Bounds on the magnetization of the ionic Hubbard model on the diamond chain with flux π at n = 7/6

Spin-½ electrons move on an infinite one-dimensional lattice with sites A, B and C in each cell. Each cell's bonds, with the far end's cell offset in brackets, are A–B, A–C, B–A(1), with t = 1; C–A(1), with t = −1. Coordination numbers are 4 for A, and 2 for B and C.

  H = −Σ_bonds t T_ij + Σ_sites [U d_i + ε n_i],

with T_ij = Σ_σ (c†_iσ c_jσ + h.c.), n_i = n_i↑ + n_i↓ and d_i = n_i↑ n_i↓. Here U = 5; ε = 1 on A; ε = −1 on B and C. There are n = 7/6 electrons per site, or 7/2 per cell. Let m be twice the total Sᶻ per site, and e(m) the lowest energy per site at that m. How large can m be in a ground state, with and without a field term −b m?

Bounds are rounded outwards (lower ones down, upper ones up), the lines' intercepts down and trial values Φ up. Percentages come from the printed numbers, and the percentage of saturation is rounded up.

Lower bounds come from Anderson's argument. In a symmetry-averaged state equivalent terms have equal means, so one cell of H − μ Σ n_i − 2bSᶻ has the same mean as any cluster operator h with the same total coefficient for each type of term. That mean is at least the lowest level of h over all particle numbers. The equivalent sites are B ~ C. Symmetries may change signs of c, so within a type a hopping on a bond of opposite t counts with a minus sign. The coefficients are optimized on the sites A0 B0 C0 A1, and then on A0 B0 C0 A1 B1 C1 A2, there with T_ij and S_i·S_j allowed on further pairs (S_i the spin at i), in 7 s a point. Sites are named by position, so B1 is site B of cell 1. Upper bounds are from matrix-product states of bond dimension up to 56. The gap between the two is given relative to the energy 0.7781 that the lowest trial state gains over uncorrelated sites, filled at random so as to minimize just the on-site terms. These have energy 0.3333.

At m = 1/6, with sites numbered from 1 as listed, the coefficients on four sites, at μ = 4.175 and b = 0.689, round to
  h = −T_12 − T_13 − T_24 + T_34 + 2.5 d_1 + 2.5 d_4 + 5 d_2 + 5 d_3 − 1.587 n_1 − 1.588 n_4 − 5.175 n_2 − 5.175 n_3 − 0.689 Sᶻ_1 − 0.689 Sᶻ_4 − 1.378 Sᶻ_2 − 1.378 Sᶻ_3.
With 0, 1, 2, … electrons the lowest levels are about 0.00, −6.32, −12.64, −14.93, −17.025, −17.025, −16.75, −14.40, −12.05. The proved minimum gives e ≥ [−17.0252 + 4.175 × 3.5 + 0.689 × 0.5]/3 = −0.6894.

At m = 13/18, the coefficients on four sites, at μ = 4.09 and b = 1.326, round to
  h = −T_12 − T_13 − T_24 + T_34 + 2.5 d_1 + 2.5 d_4 + 5 d_2 + 5 d_3 − 1.545 n_1 − 1.545 n_4 − 5.09 n_2 − 5.09 n_3 − 1.326 Sᶻ_1 − 1.326 Sᶻ_4 − 2.652 Sᶻ_2 − 2.652 Sᶻ_3.
The levels are about 0.00, −6.85, −13.69, −15.47, −17.248, −17.248, −17.248, −14.39, −11.54. The proved minimum gives e ≥ [−17.2482 + 4.09 × 3.5 + 1.326 × 13/6]/3 ≥ −0.0201.

The table's other lower bounds, including all those on 7 sites, come from separate certificates that are not shown. Unless stated otherwise, what follows uses the better lower bound in each row. Full polarization is m = 5/6. Each certificate holds at every m, as a line of slope b below e(m).
m | lower bound, 4 sites | lower bound, 7 sites | upper bound | gap | the better bound's line
0 | −0.7230 | −0.4846 | −0.4448 | 5.1% | −0.4846
1/6 | −0.6894 | −0.4844 | −0.4409 | 5.6% | −0.4858 + 0.008m
1/3 | −0.5089 | −0.4223 | −0.3358 | 11% | −0.7347 + 0.937m
1/2 | −0.3078 | −0.2546 | −0.2266 | 3.6% | −0.7761 + 1.043m
2/3 | −0.0938 | −0.0718 | −0.0522 | 2.5% | −0.8612 + 1.184m
13/18 | −0.0201 | −0.0058 | 0.0073 | 1.7% | −0.866 + 1.191m
5/6 | 0.1272 | 0.1273 | 0.1274 | 0.013% | –
At full polarization any large enough b will do, so no line is listed.

Without a field, no line may lie above a trial energy at the ground state's m. Here the state with m = 0 reaches −0.4448, so m ≤ (−0.4448 + 0.7347)/0.937 ≤ 0.31. That is 38% of saturation at most. By convexity and spin reversal e(0) is the minimum, so full polarization costs at least 0.1273 + 0.4448 = 0.5721 and at most 0.1274 + 0.4846 = 0.612 per site. To beat the state with m = 13/18, saturation needs b ≥ (0.1273 − 0.0073)/(1/9) ≥ 1.080.

In a field, m minimizes e − bm. A line a + sm and a trial value Φ of e − bm then require a + (s − b)m ≤ Φ.
  At b = 0.2 the state with m = 1/6 reaches −0.4742, so m ≤ (−0.4742 + 0.7347)/(0.937 − 0.2) ≤ 0.36.
  At b = 0.5 the state with m = 1/6 reaches −0.5242, so m ≥ (−0.5242 + 0.4846)/(0 − 0.5) ≥ 0.07 and m ≤ (−0.5242 + 0.7761)/(1.043 − 0.5) ≤ 0.47.
  At b = 0.7 the state with m = 1/2 reaches −0.5766, so m ≥ (−0.5766 + 0.4846)/(0 − 0.7) ≥ 0.13 and m ≤ (−0.5766 + 0.7761)/(1.043 − 0.7) ≤ 0.59.
  At b = 1 the state with m = 1/2 reaches −0.7266, so m ≥ (−0.7266 + 0.4858)/(0.008 − 1) ≥ 0.24 and m ≤ (−0.7266 + 0.8660)/(1.191 − 1) ≤ 0.73.

Convexity also brackets the field that holds a given m between chords (lower limits under 0.01 are left out):
  m = 1/6: b ≤ (−0.2266 + 0.4844)/(1/3) ≤ 0.78
  m = 1/3: b ≥ (−0.4223 + 0.4409)/(1/6) ≥ 0.11 and b ≤ (0.1274 + 0.4223)/0.5 ≤ 1.10
  m = 1/2: b ≥ (−0.2546 + 0.4409)/(1/3) ≥ 0.55 and b ≤ (0.1274 + 0.2546)/(1/3) ≤ 1.15
  m = 2/3: b ≥ (−0.0718 + 0.2266)/(1/6) ≥ 0.92 and b ≤ (0.1274 + 0.0718)/(1/6) ≤ 1.20
  m = 13/18: b ≥ (−0.0058 + 0.2266)/(2/9) ≥ 0.99 and b ≤ (0.1274 + 0.0058)/(1/9) ≤ 1.20